Stability against breakup of a biexciton with hole masses 2 and 1.5 and electron mass 1

Four point charges move in continuous three-dimensional space, with H = Σ pᵢ²/2mᵢ + Σᵢ<ⱼ qᵢqⱼ/rᵢⱼ and ħ = 1. Particles 1 to 4 have charges +1, +1, −1, −1 and masses 2, 1.5, 1, 1. E is the bottom of the spectrum, at zero total momentum, with identical particles symmetric in space. Labels such as 13 name groups of particles. Is there a bound state, and by how much?

All bounds are rounded outwards (lower ones down, upper ones up), with T and the required −V rounded up. Percentages come from the printed numbers and, except the first trial function's, are rounded down.

By the HVZ theorem the continuum starts at the lowest breakup into two fragments. A trial energy proves binding only against lower bounds on those. A fragment with no attraction counts as 0, and a pair with attraction −g/r and ν = 1/mᵢ + 1/mⱼ has −g²/(2ν). Triples are bounded below by a verified local energy (Barta) or by their pairs. Upper bounds come from Gaussians or from their own breakups. Rounded outwards:
13, 14: g = 1, ν = 1.5, energy [−0.33334, −0.33333]
23, 24: g = 1, ν = 5/3, energy −0.3
123, 124: [−0.34054, −0.33828], at least 1.4% below its pair 13
134: [−0.35044, −0.34837], at least 4.5% below its pair 13
234: [−0.31559, −0.31367], at least 4.5% below its pair 23

The breakups, up to symmetry, are:
fragments | their charges | energy
13 + 24 | 0, 0 | [−0.63334, −0.63333]
134 + 2 | −1, +1 | [−0.35044, −0.34837]
123 + 4 | +1, −1 | [−0.34054, −0.33828]
234 + 1 | −1, +1 | [−0.31559, −0.31367]
12 + 34 | +2, −2 | 0
The lowest is 13 + 24.

A first trial function is exp(−Σ aᵢⱼrᵢⱼ²), with a₁₃ = a₁₄ = 0.055, a₂₃ = a₂₄ = 0.043 and the rest zero. Its kinetic energy is (3/2)Σaν ≈ (3/2)(2 × 0.055 × 1.5 + 2 × 0.043 × 5/3) ≈ 0.463. Each ⟨1/r⟩ is √(8/(πΩ)), where Ω is the pair's resistance in a network of conductances aᵢⱼ: Ω₁₂ = 20.72, Ω₁₃ = Ω₁₄ = 14.19, Ω₂₃ = Ω₂₄ = 16.73, Ω₃₄ = 20.41. The potential energy is 0.3506 − 2 × 0.4236 − 2 × 0.3901 + 0.3532 ≈ −0.924. The total, about −0.461, is 27% short of −0.63334.

Sums of such Gaussians, symmetrized and with every aᵢⱼ locally optimized as a random search adds terms, under a growing cap on their widths, give in ball arithmetic the upper bounds U. Margins are relative, and rounded down.
Gaussians | U | margin below −0.63334 | seconds
1 | −0.536 | −15.4% | 0.02
3 | −0.616 | −2.74% | 0.08
8 | −0.644 | 1.68% | 0.2
20 | −0.65342 | 3.17% | 0.7
60 | −0.65553 | 3.50% | 2.0
200 | −0.65570 | 3.53% | 10

U first passes −0.63334 with eight Gaussians. The system is bound, by at least 0.0223. A separate comparison with the clamped-nuclei curve of H₂ gives E ≥ −0.7290, so the binding energy is at most 0.0957.

In the last trial state (⟨1/r⟩ is rounded so as to raise the energy, and ⟨r⟩ is uncertified):
pairs | qᵢqⱼ | ⟨1/r⟩ | ⟨r⟩ | ⟨r⟩ of the pair alone
12 | +1 | 0.28946 | 4.51 | –
13, 14 | −1 | 0.49018 | 3.38 | 2.25
23, 24 | −1 | 0.45100 | 3.56 | 2.50
34 | +1 | 0.28150 | 4.73 | –
Its potential energy is thus V ≤ −1.3114, and its kinetic energy is found to be T ≤ 0.23805/m₁ + 0.19138/m₂ + 0.20456/m₃ + 0.20456/m₄. For other masses the same state, best dilated, gives E ≤ −V²/(4T). That proves binding if it's below each breakup whose fragments don't have opposite charges, since a 1/r tail binds any that do. For example:
change | T | E ≤ | those breakups ≥ | verdict
m₁ × 0.8 | 0.68549 | −0.6272 | −0.6077 (13 + 24) | bound
m₁ × 1.25 | 0.63193 | −0.6803 | −0.6572 (13 + 24) | bound
m₂ × 0.8 | 0.68763 | −0.6252 | −0.6061 (13 + 24) | bound
m₂ × 1.25 | 0.63022 | −0.6822 | −0.6595 (13 + 24) | bound
m₃ × 0.8 | 0.70688 | −0.6082 | −0.5943 (14 + 23) | bound
m₃ × 1.25 | 0.61482 | −0.6992 | −0.6847 (13 + 24) | bound
m₃ and m₄ × 0.8 | 0.75802 | −0.5671 | −0.5466 (13 + 24) | bound
m₃ and m₄ × 1.25 | 0.57391 | −0.7491 | −0.7256 (13 + 24) | bound
At the original masses it's enough that −V ≥ 1.2889 > √(4 × 0.65574 × 0.63334). The repulsions add up to at most 0.5710 and can only raise thresholds, so they could all be 3.9% stronger.

Suppose that only one level of the trial state's symmetry lay below ρ = −0.63334, which isn't proved. With the state's variance of 0.00861 and ρ − U ≥ 0.0223, Temple's inequality would give E ≥ −0.6557083 − 0.00861/0.0223 ≥ −1.042, no better than −0.7290. A further calculation, which weights the residual by the inverse kinetic energy (Lehmann and Goerisch), would give −0.656174. Without the hypothesis, this shows only that some level lies between that value and ρ.